The best shape of cluster for the spinless t–V model on the square lattice with diagonal bonds at n = 1/2

Spinless fermions move on an infinite two-dimensional lattice. The bond vectors, in the lattice basis, are of two types:
  α (sides): (1,0), (0,1), with t = 1, V = 3
  β (diagonals): (1,1), (1,−1), with t = −0.5, V = 1.5
Each site has eight bonds.

  H = Σ_bonds [−t T_ij + V q_i q_j],

with T_ij = c†_i c_j + h.c. and q_i = n_i − ½. There are n = 1/2 fermions per site, and e is the ground-state energy per site.

Which of these clusters of six sites gives the highest lower bound on e? Sites are named by position, so 10 is the site at (1,0).
  (a) 00 02 04 11 13 21
  (b) 01 02 03 10 20 31
  (c) 00 01 02 11 20 22
  (d) 01 02 10 11 13 22
  (e) 02 03 10 12 13 21
  (f) 01 02 10 11 21 30
  (g) 00 01 02 10 11 20
  (h) 01 02 10 11 12 21
  (i) 00 01 02 10 11 12

Bounds are rounded outwards (lower ones down, upper ones up), and a tiny safety margin can shift even round values. Gaps come from the printed numbers.

Averaging a ground state over the lattice's symmetries keeps its energy and gives equivalent terms equal means. So if a cluster operator h has the same total coefficient, for each type of term, as one cell of H − μ Σ q_i, then e = ⟨h⟩, which is at least the lowest level λ of h over all sectors of particle number. Each bound has its own best μ, and a cluster's means refer to a mixture of the lowest states of h with the right density. A cell has two α bonds and two β bonds, so with the sites numbered as listed, equal weights are:
cluster | bonds | shape | weight of a bond (α, β) | of a site
(a) | α 46, β 14 24 25 35 | tree | 2, 1/2 | 1/6
(b) | α 12 23 45, β 14 56 | path | 2/3, 1 | 1/6
(c) | α 12 23 24, β 14 34 45 46 | two triangles, two dangling sites | 2/3, 1/2 | 1/6
(d) | α 12 14 34, β 13 24 25 46 56 | two triangles, 4-ring | 2/3, 2/5 | 1/6
(e) | α 12 14 25 45, β 15 24 36 46 | four triangles, two dangling sites | 1/2, 1/2 | 1/6
(f) | α 12 14 34 45, β 13 24 35 56 | three triangles, one dangling site | 1/2, 1/2 | 1/6
(g) | α 12 14 23 25 45 46, β 15 24 35 56 | six triangles | 1/3, 1/2 | 1/6
(h) | α 12 14 25 34 45 46, β 13 15 24 36 56 | seven triangles | 1/3, 2/5 | 1/6
(i) | α 12 14 23 25 36 45 56, β 15 24 26 35 | eight triangles | 2/7, 1/2 | 1/6

Upper bounds come from trial states. Uncorrelated sites, filled at random, have energy 0. A Hartree–Fock state in a doubled cell (densities that differ by up to 0.68 on equivalent sites) gives e ≤ −1.1898. Separate strips holding 17/20 of the bonds, in matrix-product states of bond dimension 50, give e ≤ −1.1676. A gap is the distance from a lower bound to −1.1898, relative to the energy 1.1898 gained over the uncorrelated sites.

Each bound is at its best μ. N lists the particle numbers in one optimal mixture, with uncertified probabilities.
cluster | equal weights | optimized weights | gap | N | seconds
(a) | −4.1316 | −3.7005 | 211% | 1 (0.06), 2 (0.34), 3 (0.20), 4 (0.34), 5 (0.06) | 0.1
(b) | −3.4353 | −3.3009 | 177% | 3 (0.999), others (0.001) | 0.1
(c) | −2.3363 | −2.0558 | 73% | 2 (0.202), 3 (0.595), 4 (0.203) | 0.1
(d) | −2.8464 | −2.1643 | 82% | 2 (0.25), 3 (0.50), 4 (0.25) | 0.1
(e) | −2.3267 | −1.7501 | 47% | 2 (0.25), 3 (0.50), 4 (0.25) | 0.1
(f) | −2.4307 | −1.9206 | 61% | 2 (0.16), 3 (0.68), 4 (0.16) | 0.1
(g) | −1.9826 | −1.6341 | 37% | 2 (0.05), 3 (0.90), 4 (0.05) | 0.1
(h) | −1.8870 | −1.5902 | 34% | 2 (0.177), 3 (0.646), 4 (0.177) | 0.1
(i) | −1.7039 | −1.5327 | 29% | 2 (0.06), 3 (0.88), 4 (0.06) | <0.1

Cluster (i) is best either way. Reweighting helps (d) most, by 0.6821.

The weights of (a), at μ = 0, round to
  h = −2 T_46 + 0.5 T_14 + 0.49 T_24 + 0.01 T_25 + 6 q_4 q_6 + 1.44 q_1 q_4 + 1.56 q_2 q_4.
With 0, 1, 2, … fermions the lowest levels are about 2.25, −3.700, −3.701, −3.701, −3.701, −3.700, 2.25. The proved minimum gives e ≥ −3.7008. A separate certificate, not shown, has less rounded coefficients, and its own minimum over all particle numbers gives −3.7005.

The weights of (h), at μ = −1.88, round to
  h = −0.67(T_12 + T_25)/2 − 0.83(T_14 + T_45)/2 − 0.5(T_34 + T_46)/2 + 0.16(T_13 + T_56)/2 + 0.38 T_15 + 0.39 T_24 + 0.07 T_36 + 0.75(q_1 q_2 + q_2 q_5)/2 + 3.34(q_1 q_4 + q_4 q_5)/2 + 1.91(q_3 q_4 + q_4 q_6)/2 + 0.94(q_1 q_3 + q_5 q_6)/2 + 0.65 q_1 q_5 + 0.94 q_2 q_4 + 0.47 q_3 q_6 + 0.7(q_1 + q_5)/2 + 0.27 q_2 + 0.28(q_3 + q_6)/2 + 0.63 q_4.
The levels are about 1.31, −1.42, −1.592, −1.590, −1.592, −0.89, 3.19. The proved minimum gives e ≥ −1.5918. A separate certificate with less rounded coefficients gives −1.5902.

For (i), at μ = −0.58, h is the sum over rows of the coefficient times the average of the operators.
operators | equal share | mean at equal shares (uncertified) | optimized coefficient, rounded
T_ij on α bonds, total −2:
  T_12, T_23, T_45, T_56 | 4/7 | 0.62 | −1.15
  T_14, T_36 | 2/7 | 0.65 | −0.43
  T_25 | 1/7 | −0.31 | −0.42
q_i q_j on α bonds, total 6:
  q_1 q_2, q_2 q_3, q_4 q_5, q_5 q_6 | 4/7 | −0.13 | 3.26
  q_1 q_4, q_3 q_6 | 2/7 | −0.13 | 0.48
  q_2 q_5 | 1/7 | −0.01 | 2.26
q_i, total 0.58:
  q_1, q_3, q_4, q_6 | 2/3 | 0.07 | 0.14
  q_2, q_5 | 1/3 | −0.14 | 0.44
The terms that leave no choice add (T_15 + T_24 + T_26 + T_35)/4 + 3(q_1 q_5 + q_2 q_4 + q_2 q_6 + q_3 q_5)/4.
The levels are about 1.96, −0.94, −1.536, −1.537, −1.525, −1.03, 2.54. The proved minimum gives e ≥ −1.5371. A separate certificate with less rounded coefficients gives −1.5327. Equal weights let ⟨T_14⟩ exceed ⟨T_25⟩ by 0.96, and the optimum brings both to about 0.45.

The gap 0.3429 of (i) splits among the terms of H by the difference of their uncertified means:
term | coefficient per site | mean in the bound | in the best trial state | part of the gap
T_ij on α bonds | −2 | 0.4547 | 0.3340 | 0.241
T_ij on β bonds | 1 | −0.0326 | 0.0000 | 0.033
q_i q_j on α bonds | 6 | −0.1095 | −0.1428 | −0.200
q_i q_j on β bonds | 3 | 0.0221 | 0.1118 | 0.269

Two shapes can share H, each adding its own λ. Pairing (i) with (h) gives −1.5276, and pairing it with (a), (b), (c), (d), (e), (f) or (g) gains nothing at this precision.

Result: −1.5276 ≤ e ≤ −1.1898, a gap of 28%. The lower bound comes from pairing (i) with (h), by a separate certificate that is not shown.

With V set to zero, the optimized bounds become (a) −2.1214, (b) −2.0001, (c) −1.3541, (d) −1.4143, (e) −1.0001, (f) −1.3541, (g) −1.0001, (h) −1.0001 and (i) −1.0001, so now (e), (g), (h) and (i) tie for best.